The 3dπ level of AlH¹³⁺ at R = 1.2 bohr

An electron in ℝ³ has H = −½Δ − 13/r_A − 1/r_B in atomic units, with A and B fixed 1.2 apart. In ξ = (r_A+r_B)/1.2 and η = (r_B−r_A)/1.2, 3dπ has axial angular momentum m = 1, no node in ξ and one node in η. We enclose the 3dπ eigenvalue E.

Bounds are rounded outwards (lower ones down, upper ones up). Gaps and percentages come from the printed numbers, unless stated otherwise.

At R = 0 the level is the 3d state of charge 14, at −98/9. 2pπ and 3dπ never cross, so at large R they end at −169/8 (n = 2 on A) and −169/18 (n = 3 on A), 3dπ with parabolic numbers n₁ = 0, n₂ = 1. The multipole series −169/18 − 1/R − 9/(26R²) + 9/(169R³) estimates −10.432, without proof.

With E = −(25/18)p², 2r_Ar_B(H−E) splits into
X = −∂(ξ²−1)∂ + 1/(ξ²−1) + p²(ξ²−1) − 16.8ξ on ξ > 1 and Y = −∂(1−η²)∂ + 1/(1−η²) + p²(1−η²) − 14.4η on |η| < 1.
Let α be X's lowest eigenvalue, and β Y's second. Both grow with p, and they cancel at the p of 3dπ. So any p and λ with α ≥ λ ≥ −β prove E ≥ −(25/18)p², and the reverse inequalities prove the reverse.

For a lower bound take p = 2.74 and λ = −10.4, and put ν = 16.8/2p = 420/137 and x = 5.48(ξ−1). Expand in Laguerre functions, f = √x e^(−x/2) Σ cₖLₖ⁽¹⁾(x), whose squared norms go as the binomials C(k+1,1). X is the diagonal 10.96(k+1) − ν(ν−1) − 16.8, plus D†D with D = x d/dx + x/2 − 283/137, minus 2.74/(x+10.96). D†D is a sum of squares that link neighbouring k. The last term is −1/4 plus more squares, since f²x/(x+10.96) is the minimum of (f−d)² + xd²/10.96 over a second series d with coefficients dₖ. Dropping the squares that reach k ≥ 2 can only lower X + 10.4. It leaves a diagonal tail ≥ 19.8 and this form, exact in the proof and rounded here:
−2.023c₀² + 17.87c₁² + (1.566c₀ + 2c₁)² + 0.25(c₀ − d₀)² + 0.5(c₁ − d₁)² + 0.04562(d₀ − d₁)².
Gaussian elimination, here and below on the exact form, gives the pivots 0.296 (d₀), 0.467 (c₀), 0.535 (d₁), 1.28 (c₁). Each negative one counts an eigenvalue under λ, and with no negative pivot, α ≥ −10.4.

On series Σ (2l+1)uₗPₗ⁽¹⁾(η) of associated Legendre functions, Y − 10.4 has the form Σ C(l+1,2)[(2l+1)(l²+l−24.8)uₗ² + 14.4(l+2)(uₗ−uₗ₊₁)² + 7.5076(l+2)(l+3)(uₗ−uₗ₊₂)²/(2l+3)]. Dropping the squares that reach l ≥ 8 leaves a tail ≥ 47.2 and this symmetric 7×7 band matrix:
l | diagonal | to l+1 | to l+2 | pivot
1 | −7.182 | −43.2 | −18.02 | −7.18
2 | −1.649 | −172.8 | −64.35 | 258
3 | 235.4 | −432 | −150.2 | 265
4 | 1215 | −864 | −286.7 | 440
5 | 3869 | −1512 | −485.1 | 942
6 | 8913 | −2419 | – | 3395
7 | 16008 | – | – | 11996
With one negative pivot, β ≥ 10.4 and E ≥ −(25/18)(2.74)² ≥ −10.43.

For an upper bound keep every square, but set the coefficients with k ≥ 2 or l ≥ 8 to zero, which can only raise α and β. At p = 2.72, λ = −10.45 and ν = 105/34, X + 10.45 gives
−2.169c₀² + 17.42c₁² + (1.588c₀ + 2c₁)² + 2(0.5882c₁)² + 0.25(c₀ − d₀)² + 0.5(c₁ − d₁)² + 0.04596(d₀ − d₁)² + 0.1379d₁²,
which is about −1.4 at (d₀, c₀, d₁, c₁) = (5, 6, 0, −1), so α < −10.45. Y − 10.45 gives Σ C(l+1,2)[(2l+1)(l²+l−24.85)uₗ² + 14.4(l+2)(uₗ−uₗ₊₁)² + 7.3984(l+2)(l+3)(uₗ−uₗ₊₂)²/(2l+3)]:
l | diagonal | to l+1 | to l+2 | pivot
1 | −7.594 | −43.2 | −17.76 | −7.59
2 | −3.335 | −172.8 | −63.41 | 242
3 | 230.8 | −432 | −148.0 | 251
4 | 1205 | −864 | −282.5 | 380
5 | 3852 | −1512 | −478.1 | 402
6 | 9641 | −2419 | – | −4338
7 | 20706 | – | – | 26411
With 2 negative pivots, β < 10.45 and E < −10.27.

Keeping N Laguerre and L Legendre terms, and tuning p, gives these bounds on E. The spreads are the distances between the two bounds on α, and on β, at the true p.
N | L | α spread | β spread | lower | upper | gap/(−E) | time
0 | 0 | – | – | −58.0 | none | – | 5 ms
2 | 3 | 0.01 | 7 | −17.2 | −8.9 | 80% | 8 ms
2 | 5 | 0.01 | 1 | −11.4 | −10.2 | 12% | 7 ms
2 | 7 | 0.01 | 0.02 | −10.364 | −10.343 | 0.20% | 8 ms
3 | 9 | 2×10⁻⁵ | 4×10⁻⁵ | −10.346389 | −10.346346 | 0.00042% | 8 ms
4 | 11 | 3×10⁻⁷ | 3×10⁻⁸ | −10.34635154 | −10.34635133 | 2.0×10⁻⁶% | 9 ms
The first row, with no squares, solves 4p + 8.4/p − 70.56/p² = 25.45. With long cuts but one whole group of squares omitted, the bound is −26.7 without 14.4(1−η) (158% too low), −18.3 without p²(1−η²) (77% too low), −11.6 without D†D (12% too low) and −10.378 without the differences of the dₖ (0.31% too low). The estimate −10.432 was 0.83% too low.

Uncertified, the eigenfunctions of X and Y for 3dπ have ⟨ξ⟩ = 1.481, ⟨ξ²⟩ = 2.301, ⟨η⟩ = 0.289 and ⟨η²⟩ = 0.267. So ⟨1/r_A⟩ = (5/3)(1.481 + 0.289)/(2.301 − 0.267) = 1.45, ⟨1/r_B⟩ = (5/3)(1.481 − 0.289)/(2.301 − 0.267) = 0.977. Their unrounded values give ⟨−½Δ⟩ = 9.49 and, by the virial theorem, dE/dR = 0.72.

Stretching AlH¹³⁺ in 3dπ, cuts that reach a gap of 0.01% before rounding give:
R | p | N | L | E
0.6 | 1.4 | 3 | 7 | [−10.833, −10.832]
1.2 | 2.7 | 3 | 8 | [−10.347, −10.346]
2 | 4.5 | 3 | 10 | [−9.9602, −9.9596]
3 | 6.6 | 3 | 12 | [−9.7575, −9.7570]
5 | 11 | 2 | 15 | [−9.6030, −9.6020]
10 | 22 | 2 | 21 | [−9.4929, −9.4921]